Ground state of 28 particles with the Yukawa repulsion exp(−2r)/r on a ring torus

28 identical classical particles lie on the torus (ρ − 2)² + z² = 1 (ρ is the distance from the z axis). Each of the 378 pairs adds v = exp(−2r)/r, with r the straight-line distance. Enclose the lowest energy E₀ over all configurations.

Bounds are rounded outwards (lower ones down, upper ones up). Gaps come from the printed bounds.

The tangent in r² at r = 4.32 gives v ≥ 0.0002383 − 1.0576×10⁻⁵r² (rounded outwards). All points lie in a ball of squared radius 9, so Σ_pairs r² ≤ 7056, and E₀ ≥ 0.01. A regular 28-gon at ρ = 3 has the distances 0.672, 1.335, 1.982, 2.603, 3.192, 3.741, 4.243, 4.691, 5.08, 5.406, 5.663, 5.85, 5.962, 6. Unrounded, they give v = 0.388, 0.0519, 0.00959, 0.00211, 0.000529, 0.000151, 4.87×10⁻⁵, 1.80×10⁻⁵, 7.61×10⁻⁶, 3.73×10⁻⁶, 2.13×10⁻⁶, 1.42×10⁻⁶, 1.11×10⁻⁶, 1.02×10⁻⁶, so E₀ ≤ 12.7.

The best of 600 numerical descents (point group C2), with its particles grouped by place on the meridian, and with distances and energies from the unrounded positions:
particles | ρ | z | azimuths φ (°) | nearest r | Σv within
1 | 1.13 | 0.493 | 0 | 1.608 | 0
3 | 1.39 to 1.69 | 0.79 to 0.95 | 101 187 277 | 1.51 to 1.58 | 0.013
4 | 2.2 to 2.43 | 0.9 to 0.98 | 46 141 231 321 | 1.47 to 1.58 | 0.002
12 | 2.73 to 3 | −0.69 to 0.69 | 0 28 60 85 116 147 173 205 233 262 296 331 | 1.47 to 1.61 | 0.267
4 | 2.2 to 2.43 | −0.98 to −0.9 | 1 91 187 272 | 1.47 to 1.58 | 0.002
3 | 1.39 to 1.69 | −0.95 to −0.79 | 45 131 315 | 1.51 to 1.58 | 0.013
1 | 1.13 | −0.493 | 232 | 1.608 | 0
Pairs between rows add 1.592. The total, verified and rounded up, gives E₀ ≤ 1.889.

Let K(x, x′) = Σ_m K_m(s, s′) cos m(φ − φ′), s being the place on the meridian. If each K_m is a positive semidefinite form in a few functions of s, then Σ_ij K, with i = j included, is a sum of squares. Subtracting it and sharing the one-body terms among the pairs gives E₀ ≥ 378 min [v − 2K(x, x′) + W(x) + W(x′)] with W = −K(x, x)/27. With functions adapted to the trial configuration above, a semidefinite program picks K at sampled positions, and the minimum is then bounded rigorously on small cells that cover all positions. Its dual, the relaxed optimum, is a pair distribution that no configuration need have. The table gives its (uncertified) particle count and mean z in zones cut midway between the rows above. Gaps are relative to 28a|v′(a)| = 3.13, with a = 1.58 the median nearest distance.
functions for m = 0, 1, … | relaxed optimum | lower bound | gap | seconds
4 3 2 1 | 0.41 at 0.56, 0.62 at 0.85, 1.53 at 0.97, 23.31 at −0.02, 0.58 at −0.95, 1.19 at −0.87, 0.36 at −0.55 | 0.54 | 43% | 6.4
6 5 3 2 2 1 | 0.17 at 0.51, 4.67 at 0.94, 2.2 at 0.99, 13.69 at ≈0, 2.48 at −0.99, 4.68 at −0.94, 0.11 at −0.34 | 1.228 | 21% | 6.2
8 7 5 5 4 3 2 1 1 | 0.69 at 0.47, 3.38 at 0.87, 2.86 at 0.92, 14.3 at −0.01, 2.71 at −0.93, 3.37 at −0.87, 0.69 at −0.47 | 1.754 | 4.3% | 6.9
10 9 9 8 7 6 5 4 3 3 2 1 1 | 0.72 at 0.42, 3.13 at 0.84, 4.01 at 0.92, 12.35 at ≈0, 3.77 at −0.92, 3.37 at −0.85, 0.65 at −0.49 | 1.844 | 1.4% | 10
12 11 11 11 9 9 7 6 5 4 3 3 2 1 1 | 0.57 at 0.43, 3.09 at 0.82, 3.57 at 0.95, 13.6 at ≈0, 3.48 at −0.95, 3.11 at −0.82, 0.58 at −0.43 | 1.853 | 1.2% | 17

Of the best kernel's gap of 0.036 (with shares from unrounded values), 26% is the trial's Σ_ij K, led by m = 4 (8%), m = 1 (5%) and m = 8 (4%). Passing from sampled positions to whole cells loses 15%, and the rest is pairs above the minimum.

In all, 1.853 ≤ E₀ ≤ 1.889, a gap of 1.2% against the tangent's 60%.